Which excitation classes a density-matrix bound needs: chlorodiazene (HNNCl), (6e, 5o)

The model geometry is planar Cs, with these bond lengths in Å: N1–N2 1.20; N2–Cl 1.81; N1–H 1.04. Angles: Cl–N2–N1 112°, H–N1–N2 106°. Dihedral: H–N1–N2–Cl 180°. H is the Coulomb Hamiltonian of 6 electrons in the 5 natural orbitals of a ¹A′ CASSCF/def2-SVP solution, with 13 inner orbitals (11 a′, 2 a″) kept full. This finite model is defined by its integrals in double precision, and its lower bounds say nothing about the continuum.

Orbitals (Cs labels; main atomic weights):
1 (a′): mainly s; N2 2s 59%, N1 2s 25%
2 (a′): σ(N1–N2); N2 2p 49%, N1 2p 45%
3 (a″): π(N1–N2); N 2p 100%
4 (a″): π*(N1–N2); N1 2p 50%, N2 2p 48%
5 (a′): σ*(N1–N2); N1 2p 33%, N2 2p 31%, N2 2s 16%

The determinant Φ with occupations |22200⟩ lies at −568.6468 hartree. E is H's lowest singlet eigenvalue, in millihartree (mEh) from there, and −E will be called the correlation energy. If operators are sorted by whether each index is filled or empty in Φ, which classes tighten the lower bound?

Energy bounds are rounded outwards (lower ones down, upper ones up). The gaps and percentages that follow come from the printed numbers.

⟨H⟩ is linear in the one- and two-electron density matrices (the moments), so its minimum under conditions that every state obeys is a lower bound, here certified in interval arithmetic. The minimizing moments are called the optimum. With annihilators a, occupations n = a†a and their total N, ⟨B†B⟩ ≥ 0 for any linear combination B of monomials aa (D), a†a† (Q) or a†a (G). For aaa (T1) or a†aa (T2), the three-electron terms cancel in ⟨B†B + BB†⟩ ≥ 0. The moments are spin-invariant, and obey the sum rules ⟨X(N − 6)⟩ = ⟨XS_z⟩ = 0 for X = 1 or a†a.

Full CI (28 ¹A′ functions) gives a state Ψ with the leading weights |22200⟩ 0.951, |22020⟩ 0.032, |21111⟩ 0.011, |20202⟩ 0.0037, |02220⟩ 0.0010, |12111⟩ 0.00082 and occupations 1.997, 1.980, 1.924, 0.079, 0.021. Ψ proves E ≤ −80.4323 and is numerically exact, so a lower bound's gap to that is its own slack. DQG gives E ≥ −83.05 in 0.03 s, a gap of 2.6177 mEh, or 3.3% of the correlation energy.

Write o for an annihilator on the filled orbitals 1, 2 and 3, and v for one on the empty 4 and 5. The column Φ has ⟨B†B⟩, or ⟨B†B + BB†⟩, in Φ for a monomial B on distinct spin orbitals. Moments are uncertified. Barring one class of monomials from the B of DQG gives:
class | monomials | Φ | E ≥ without it | factor on the gap
oo (D) | C(6,2) = 15 | 1 | −84.24 | ×1.45
ov (D) | 6×4 = 24 | 0 | −83.05 | ×1.00
vv (D) | C(4,2) = 6 | 0 | −84.24 | ×1.45
o†o† (Q) | C(6,2) = 15 | 0 | −87.06 | ×2.53
o†v† (Q) | 6×4 = 24 | 0 | −84.45 | ×1.53
v†v† (Q) | C(4,2) = 6 | 1 | −86.77 | ×2.42
o†o (G) | 6×6 = 36 | 0 | −85.55 | ×1.96
o†v (G) | 6×4 = 24 | 0 | −239.5 | ×60.8
v†o (G) | 4×6 = 24 | 1 | −239.4 | ×60.7
v†v (G) | 4×4 = 16 | 0 | −85.29 | ×1.86

Without oo, the optimum violates D, for example on orbitals 3 [π(N1–N2)], 4 [π*(N1–N2)] and 5 [σ*(N1–N2)]. Take B₁ = a₃↓a₃↑, B₂ = a₄↓a₄↑ and B₃ = a₅↓a₅↑.
rounded mean of | Ψ | optimum
B₁†B₁ = n₃↑n₃↓ | 0.9559 | 0.9546
B₂†B₂ = n₄↑n₄↓ | 0.0335 | 0.0380
B₃†B₃ = n₅↑n₅↓ | 0.0045 | 0.0052
B₁†B₂ = a†₃↑a†₃↓a₄↓a₄↑ | −0.1748 | −0.1833
B₁†B₃ = a†₃↑a†₃↓a₅↓a₅↑ | −0.0138 | −0.0246
B₂†B₃ = a†₄↑a†₄↓a₅↓a₅↑ | 0.0036 | −0.0015
For B = B₁ + 4B₂ + 4B₃, the last column gives ⟨B†B⟩ = 0.9546 + 16×0.0380 + 16×0.0052 − 8×0.1833 − 8×0.0246 − 32×0.0015 = −0.0654, against 0.1703 in Ψ.

Without o†o†, the optimum violates Q, for example on orbitals 1 [mainly s], 3 [π(N1–N2)] and 4 [π*(N1–N2)]. Take B₁ = a†₄↑a†₄↓, B₂ = a†₃↑a†₃↓ and B₃ = a†₁↑a†₁↓.
rounded mean of | Ψ | optimum
B₁†B₁ = (1−n₄↑)(1−n₄↓) = 1 − n₄↑ − n₄↓ + n₄↑n₄↓ | 0.955 | 0.950
B₂†B₂ = (1−n₃↑)(1−n₃↓) = 1 − n₃↑ − n₃↓ + n₃↑n₃↓ | 0.032 | 0.036
B₃†B₃ = (1−n₁↑)(1−n₁↓) = 1 − n₁↑ − n₁↓ + n₁↑n₁↓ | 0.001 | 0.003
B₁†B₂ = a₄↓a₄↑a†₃↑a†₃↓ = a†₃↑a†₃↓a₄↓a₄↑ | −0.175 | −0.189
B₁†B₃ = a₄↓a₄↑a†₁↑a†₁↓ = a†₁↑a†₁↓a₄↓a₄↑ | −0.031 | −0.052
B₂†B₃ = a₃↓a₃↑a†₁↑a†₁↓ = a†₁↑a†₁↓a₃↓a₃↑ | 0.006 | −0.007
For B = B₁ + 3B₂ + 3B₃, the last column gives ⟨B†B⟩ = 0.950 + 9×0.036 + 9×0.003 − 6×0.189 − 6×0.052 − 18×0.007 = −0.271, against 0.124 in Ψ.

Without o†v, the optimum violates G, for example on orbitals 2 [σ(N1–N2)], 3 [π(N1–N2)], 4 [π*(N1–N2)] and 5 [σ*(N1–N2)]. Take B₁ = a†₄↑a₃↑, B₂ = a†₃↓a₄↓ and B₃ = a†₂↑a₅↑.
rounded mean of | Ψ | optimum
B₁†B₁ = n₃↑(1−n₄↑) = n₃↑ − n₃↑n₄↑ | 0.960 | 0.938
B₂†B₂ = (1−n₃↓)n₄↓ = n₄↓ − n₃↓n₄↓ | 0.037 | 0.061
B₃†B₃ = (1−n₂↑)n₅↑ = n₅↑ − n₂↑n₅↑ | 0.009 | 0.061
B₁†B₂ = a†₃↑a₄↑a†₃↓a₄↓ = a†₃↑a†₃↓a₄↓a₄↑ | −0.175 | −0.239
B₁†B₃ = a†₃↑a₄↑a†₂↑a₅↑ = −a†₂↑a†₃↑a₅↑a₄↑ | 0.043 | 0.239
B₂†B₃ = a†₄↓a₃↓a†₂↑a₅↑ = −a†₂↑a†₄↓a₅↑a₃↓ | −0.010 | 0.000
For B = B₁ + 2B₂ − 2B₃, the last column gives ⟨B†B⟩ = 0.938 + 4×0.061 + 4×0.061 − 4×0.239 − 4×0.239 − 8×0.000 = −0.486, against 0.352 in Ψ.

Now add one three-index class to DQG. An eigenvalue is the least value of a condition's mean square over B with coefficients of norm 1, here at the DQG optimum (– if above −10⁻⁵).
class | monomials | Φ | eigenvalue | E ≥ | gap closed
ooo (T1) | C(6,3) = 20 | 1 | – | −83.05 | 0%
oov (T1) | C(6,2)×4 = 60 | 0 | −0.0011 | −82.304 | 28%
ovv (T1) | 6×C(4,2) = 36 | 0 | −0.00030 | −82.99 | 2.3%
vvv (T1) | C(4,3) = 4 | 1 | – | −83.05 | 0%
o†oo (T2) | 6×C(6,2) = 90 | 0 | −0.00037 | −82.96 | 3.4%
o†ov (T2) | 6×6×4 = 144 | 0 | −0.0014 | −81.881 | 45%
o†vv (T2) | 6×C(4,2) = 36 | 1 | – | −83.05 | 0%
v†oo (T2) | 4×C(6,2) = 60 | 1 | – | −83.05 | 0%
v†ov (T2) | 4×6×4 = 96 | 0 | −0.0010 | −82.60 | 17%
v†vv (T2) | 4×C(4,2) = 24 | 0 | – | −83.05 | 0%

Within o†ov, the DQG optimum violates T2, for example on orbitals 1 [mainly s] and 4 [π*(N1–N2)]. For B = a†₁↓a₄↑a₁↑ (braces are anticommutators), {B†, B} = n₁↑(1−n₁↓)n₄↑ + (1−n₁↑)n₁↓(1−n₄↑) = n₁↓ − n₁↑n₁↓ + n₁↑n₄↑ − n₁↓n₄↑ has the mean 0.0002 in Ψ, but −0.0002 in that optimum. Alone, this inequality gives E ≥ −82.98, closing 2.7% of the gap.

Two classes in the same B also bring their cross terms. The best six of the 21 pairs within T1 or T2:
pair | their separate shares | E ≥ | gap closed
o†ov with v†oo | 45% and 0% | −81.157 | 72%
o†oo with v†ov | 3.4% and 17% | −81.642 | 54%
o†ov with v†vv | 45% and 0% | −81.645 | 54%
ovv with ooo | 2.3% and 0% | −81.791 | 48%
o†oo with o†ov | 3.4% and 45% | −81.820 | 47%
o†ov with v†ov | 45% and 17% | −81.834 | 46%

Across o†ov and v†oo, the DQG optimum violates T2, for example on orbitals 2 [σ(N1–N2)], 3 [π(N1–N2)], 4 [π*(N1–N2)] and 5 [σ*(N1–N2)]. Take B₁ = a†₄↓a₃↑a₂↑, B₂ = a†₃↓a₄↑a₂↑ and B₃ = a†₃↓a₅↑a₃↑.
rounded mean of | Ψ | DQG
{B₁†, B₁} = n₂↑n₃↑(1−n₄↓) + (1−n₂↑)(1−n₃↑)n₄↓ = n₄↓ + n₂↑n₃↑ − n₂↑n₄↓ − n₃↑n₄↓ | 0.95151 | 0.94974
{B₂†, B₂} = n₂↑(1−n₃↓)n₄↑ + (1−n₂↑)n₃↓(1−n₄↑) | 0.03559 | 0.03965
{B₃†, B₃} = n₃↑(1−n₃↓)n₅↑ + (1−n₃↑)n₃↓(1−n₅↑) | 0.00690 | 0.00605
{B₁†, B₂} = −[n₂↑ + (1−n₂↑)]a†₃↑a†₃↓a₄↓a₄↑ = −a†₃↑a†₃↓a₄↓a₄↑ | 0.17475 | 0.18327
{B₁†, B₃} = −[n₃↑ + (1−n₃↑)]a†₂↑a†₃↓a₅↑a₄↓ = −a†₂↑a†₃↓a₅↑a₄↓ | 0.05829 | 0.05910
{B₂†, B₃} = [(1−n₃↓) + n₃↓]a†₂↑a†₄↑a₅↑a₃↑ = a†₂↑a†₄↑a₅↑a₃↑ | 0.01397 | 0.01506
For B = B₁ − 8B₂ + 10B₃, the last column gives ⟨B†B + BB†⟩ = 0.94974 + 64×0.03965 + 100×0.00605 − 16×0.18327 + 20×0.05910 − 160×0.01506 = −0.06758, against 0.05387 in Ψ. Alone, this 3×3 block gives E ≥ −82.96, closing 3.4% of the gap.

Across o†oo and v†ov, the DQG optimum violates T2, for example on orbitals 2 [σ(N1–N2)], 3 [π(N1–N2)] and 5 [σ*(N1–N2)]. Take B₁ = a†₅↓a₅↑a₃↑ and B₂ = a†₂↓a₃↑a₂↑.
rounded mean of | Ψ | DQG
{B₁†, B₁} = n₃↑n₅↑(1−n₅↓) + (1−n₃↑)(1−n₅↑)n₅↓ = n₅↓ + n₃↑n₅↑ − n₃↑n₅↓ − n₅↑n₅↓ | 0.00690 | 0.00651
{B₂†, B₂} = n₂↑(1−n₂↓)n₃↑ + (1−n₂↑)n₂↓(1−n₃↑) | 0.00376 | 0.00346
{B₁†, B₂} = −[n₃↑ + (1−n₃↑)]a†₂↓a†₅↑a₅↓a₂↑ = −a†₂↓a†₅↑a₅↓a₂↑ | 0.00500 | 0.00499
In the last column the cross term's size exceeds the Cauchy–Schwarz limit √(0.00651×0.00346) = 0.00475. For B = 2B₁ − 3B₂, ⟨B†B + BB†⟩ = 4×0.00651 + 9×0.00346 − 12×0.00499 = −0.00270, against 0.00144 in Ψ. Alone, this 2×2 block gives E ≥ −83.03, closing 0.8% of the gap.

From the best pair, classes are added according to the eigenvalue that they expose at the last optimum.
added | eigenvalue | spin-adapted operators | E ≥ | gap over −E | DQG gap closed | seconds
o†ov, v†oo | −0.0023 | 78 | −81.157 | 0.90% | 72% | 0.04
v†vv | −0.00050 | 88 | −80.676 | 0.30% | 91% | 0.05
v†ov | −0.00063 | 124 | −80.6212 | 0.23% | 93% | 0.06
o†oo | −0.00018 | 160 | −80.5400 | 0.13% | 96% | 0.09
o†vv | −0.00006 | 175 | −80.4779 | 0.057% | 98% | 0.1
ooo, oov, ovv, vvv | not calculated | 225 | −80.4761 | 0.054% | 98% | 0.1

With 35% of the operators, o†ov and v†oo bring 74% of what all of T1 and T2 bring.